Bounds from concavity in the Hubbard model on a chain with 8-rings and five sites per cell at n = 1

Spin-½ electrons move on an infinite one-dimensional lattice with sites A, B, C, D and E in each cell. Each cell's bonds, with the far end's cell offset in brackets, are of four types:
  α: A–E, B–D
  β: B–C, C–E
  γ: A–D(1)
  δ: B–E(1)
Coordination numbers are 2 for A, C and D, and 3 for B and E.

  H = −Σ_bonds t T_ij + Σ_sites (U/2) q_i²,

with T_ij = Σ_σ (c†_iσ c_jσ + h.c.) and q_i = n_i − 1. Here t = 1 and U = 4. There is n = 1 electron per site, and e is the ground-state energy per site. What do energy bounds at other values of U prove about w = ⟨∂H/∂U⟩ per site, in any ground state at U = 4?

Bounds on e and w are rounded outwards (lower ones down, upper ones up). Gaps come from the printed numbers.

Here w = 0.2⟨q_i² on A and D⟩ + 0.2⟨q_i² on B and E⟩ + 0.1⟨q_i² on C⟩, averaged over equivalent terms. The ground state at U = 4 is a trial state at any other U, so e(U) ≤ e(4) + (U − 4)w. A lower bound at a larger U therefore limits w from below, and one at a smaller U from above.

Lower bounds come from Anderson's argument. In a symmetry-averaged state equivalent terms have equal means, so one cell of H has the same mean as any cluster operator h with the same total coefficient for each type of term. That mean is at least the lowest level of h over all particle numbers, or the sum of these if several clusters share h. The equivalent sites are A ~ D and B ~ E. The coefficients are optimized on the sites B0 C0 D0 E1 (I) and A0 E0 B1 D1 (II), and then on A0 B1 C1 D1 A2 C2 E2 D3, in 4 s a point. Sites are named by position, so B1 is site B of cell 1. Upper bounds are from matrix-product states of bond dimension up to 56. The gap between the two is given relative to the energy that the upper bound gains over uncorrelated sites, filled at random so as to minimize just the on-site terms. These have energy 0.

At U = 4, with sites numbered from 1 as listed, the coefficients on four sites round to
  h on I = −1.2 T_13 − 2 T_12 − T_14 + 0.09 q_3² + 3.91 q_1² − 0.04 q_4² + 2 q_2².
  h on II = −0.8(T_12 + T_34)/2 − T_14 + 3.91(q_1² + q_4²)/2 + 0.13(q_2² + q_3²)/2.
With 0, 1, 2, … electrons the lowest levels are about 5.96, 0.46, −2.66, −2.914, −2.913, −2.914, −2.66, 0.46, 5.96 on I; 4.04, 1.03, −0.87, −1.03, −1.148, −1.03, −0.87, 1.03, 4.04 on II. The proved minima give e ≥ [−2.9139 − 1.1479]/5 ≥ −0.813.

At U = 8, the coefficients on four sites round to
  h on I = −1.14 T_13 − 2 T_12 − T_14 + 0.4 q_3² + 7.92 q_1² − 0.07 q_4² + 4 q_2².
  h on II = −0.86(T_12 + T_34)/2 − T_14 + 7.6(q_1² + q_4²)/2 + 0.15(q_2² + q_3²)/2.
The levels are about 12.25, 3.27, −1.24, −1.728, −1.728, −1.728, −1.24, 3.27, 12.25 on I; 7.75, 2.91, −0.45, −0.58, −0.683, −0.58, −0.45, 2.91, 7.75 on II. The proved minima give e ≥ [−1.7283 − 0.6828]/5 ≥ −0.483.

The table's other lower bounds, including all those on 8 sites, come from separate certificates that are not shown. Unless stated otherwise, what follows uses the better lower bound in each row.
U | lower bound, 4 sites | lower bound, 8 sites | upper bound | gap
0 | −1.522 | −1.515 | – | –
1 | −1.298 | −1.281 | – | –
2 | −1.107 | −1.081 | −0.905 | 19%
3 | −0.946 | −0.912 | – | –
4 | −0.813 | −0.774 | −0.635 | 22%
6 | −0.614 | −0.574 | – | –
8 | −0.483 | −0.449 | −0.367 | 22%
12 | −0.330 | −0.309 | – | –
16 | −0.248 | −0.234 | – | –

The chords from U = 4 are:
  to 0: w ≤ (−0.635 + 1.515)/4 ≤ 0.220
  to 1: w ≤ (−0.635 + 1.281)/3 ≤ 0.216
  to 2: w ≤ (−0.635 + 1.081)/2 ≤ 0.223
  to 3: w ≤ (−0.635 + 0.912) ≤ 0.277
  to 6: w ≥ (−0.574 + 0.635)/2 ≥ 0.030
  to 8: w ≥ (−0.449 + 0.635)/4 ≥ 0.046
  to 12: w ≥ (−0.309 + 0.635)/8 ≥ 0.040
  to 16: w ≥ (−0.234 + 0.635)/12 ≥ 0.033
So 0.046 ≤ w ≤ 0.216, from U = 8 and 1. The trial state has 0.105 (uncertified). With four sites the range is 0.038 to 0.221. The short chord to 6 is not the best, and over so small a step the gap 0.139 amounts to 0.070 in w.

At U = 2 the best chords go to 6 and 0: w ≥ (−0.574 + 0.905)/4 ≥ 0.082 and w ≤ (−0.905 + 1.515)/2 ≤ 0.305, against 0.168 in the trial state.
At U = 8 the best chords go to 16 and 4: w ≥ (−0.234 + 0.367)/8 ≥ 0.016 and w ≤ (−0.367 + 0.774)/4 ≤ 0.102, against 0.041 in the trial state.
These two ranges overlap, so they do not prove that w changes at all. Concavity also fills in the table: e(5) is at least the average of −0.774 and −0.574, so at least −0.674, and at most −0.635 + 1 × (0.216) ≤ −0.419.